The transverse-field Ising model on a trivalent cage of 3 quadrilaterals and 6 pentagons, at Γ = 2

With Pauli matrices on 14 sites, H = C − Γ Σ Xᵢ and C = Σ J ZᵢZⱼ over 21 bonds:
J = 1 on 1–2, 1–7, 4–5, 5–9, 11–12, 11–14
J = −1 on 1–13, 2–3, 2–6, 3–4, 3–14, 4–10, 5–6, 6–7, 7–8, 8–9, 8–12, 9–10, 10–11, 12–13, 13–14
Bound the lowest energy E₀.

Bounds are rounded outwards (lower ones down, upper ones up), and the values g(b) are rounded down before they are summed. Errors come from the printed bounds.

C is least, −15, in 8 configurations, such as {1,5,11} down, which frustrates 1–13, 5–6, 10–11. So −15 − 14×2 = −43 ≤ E₀ ≤ −28, the energy with every X = 1. Give each site half of its bonds' energy, of size at most ½Σ|J|. Xᵢ anticommutes with that, so E₀ ≥ −14×√(2² + 1.5²) ≥ −35.000.

No off-diagonal element is positive, so E₀ ≥ min Hψ/ψ over configurations, for any ψ > 0 (Barta). Take ψ = r^(C/2) with r = 0.804. If flipping site i raises C by 2bᵢ, then Hψ/ψ = Σ g(bᵢ) with g(b) = −b/2 − 2×0.804ᵇ, which is at least −2.54 at b = 3, −2.108 at 1, −1.988 at −1, −2.349 at −3. The worst configuration at each value of C:
C | configurations | down spins of the worst | Hψ/ψ
−15 | 8 | {1,5,11} | 8g(3) + 6g(1) ≥ −32.968
−13 | 60 | {1,5} | 7g(3) + 6g(1) + g(−1) ≥ −32.416
−11 | 186 | {5,6,11} | 8g(3) + 2g(1) + 4g(−1) ≥ −32.488
−9 | 420 | {2,3,4,6…10} | 6g(3) + 5g(1) + 2g(−1) + g(−3) ≥ −32.105
−7 | 888 | {1,5,10} | 4g(3) + 8g(1) + 2g(−3) ≥ −31.722
−5 | 1548 | {1,10} | 5g(3) + 4g(1) + 3g(−1) + 2g(−3) ≥ −31.794
−3 | 2176 | {1,2,5,7,11} | 4g(3) + 6g(1) + 4g(−3) ≥ −32.204
−1 | 2772 | {1,2,5,7} | 3g(3) + 6g(1) + g(−1) + 4g(−3) ≥ −31.652
1 | 3000 | {1,3,10} | 3g(3) + 4g(1) + 3g(−1) + 4g(−3) ≥ −31.412
3 | 2356 | {2,3,6,7,8,10} | 4g(3) + g(1) + 4g(−1) + 5g(−3) ≥ −31.965
5 | 1428 | {1,2,5,7,10} | 8g(1) + 6g(−3) ≥ −30.958
7 | 876 | {1,3,6,10} | g(3) + 4g(1) + 3g(−1) + 6g(−3) ≥ −31.03
9 | 456 | {1,2,4,5,7,9,11} | 2g(3) + 2g(1) + 2g(−1) + 8g(−3) ≥ −32.064
11 | 132 | {1,2,4,5,7,9} | 3g(1) + 4g(−1) + 7g(−3) ≥ −30.719
13 | 48 | {1,3,6,8,10} | 2g(1) + 4g(−1) + 8g(−3) ≥ −30.96
15 | 28 | {3,6,8,10} | g(3) + 3g(−1) + 10g(−3) ≥ −31.994
21 | 2 | {3,6,8,10,13} | 14g(−3) ≥ −32.886
So Barta's bound is E₀ ≥ −32.968.

The eigenvector certifies −30.76743 ≤ E₀ ≤ −30.76742. It has mean X ≈ 0.89, and weight ≈ 0.017 on the 8 minima of C. Optimized Barta and Rayleigh bounds, with sizes counted after symmetry, and errors from that upper end relative to the 2.76742 that it gains below −28:
  log ψ ∝ C (1 parameter): −32.948 (79%) and −30.697 (2.5%)
  a weight per bond (4 parameters): −32.698 (70%) and −30.700 (2.4%)
  + ZᵢZⱼ at distance 2 (11 parameters, 0.2 s): −31.230 (17%) and −30.7626 (0.17%)
  + all ZᵢZⱼ (19 parameters, 0.2 s): −31.069 (11%) and −30.7660 (0.051%)
  + any function of each bᵢ (23 parameters, 0.2 s): −30.895 (4.6%) and −30.7669 (0.019%)
Minimizing ⟨H⟩ subject only to ⟨O†O⟩ ≥ 0 needs no enumeration. It gives −30.994 (8.2%; 61 moments) with O spanned by 1 and single Paulis, −30.994 (8.2%; 134 moments) with bond ZZ too and −30.786 (0.67%; 920 moments, 1 s) with all bond strings.

The two simple lower bounds at other fields, each retuned, with wC shared out among the sites and the rest bounded by C's minimum:
Γ | w | anticommutation ≥ | r | Barta ≥ | E₀ ≤
0.25 | 0.15 | −17.46 | 0.457 | −15.88 | −15.27
1 | 0.7 | −24.80 | 0.6893 | −21.76 | −19.58
3 | 1 | −46.96 | 0.8577 | −45.59 | −43.80
10 | 1 | −141.57 | 0.9522 | −141.20 | −140.52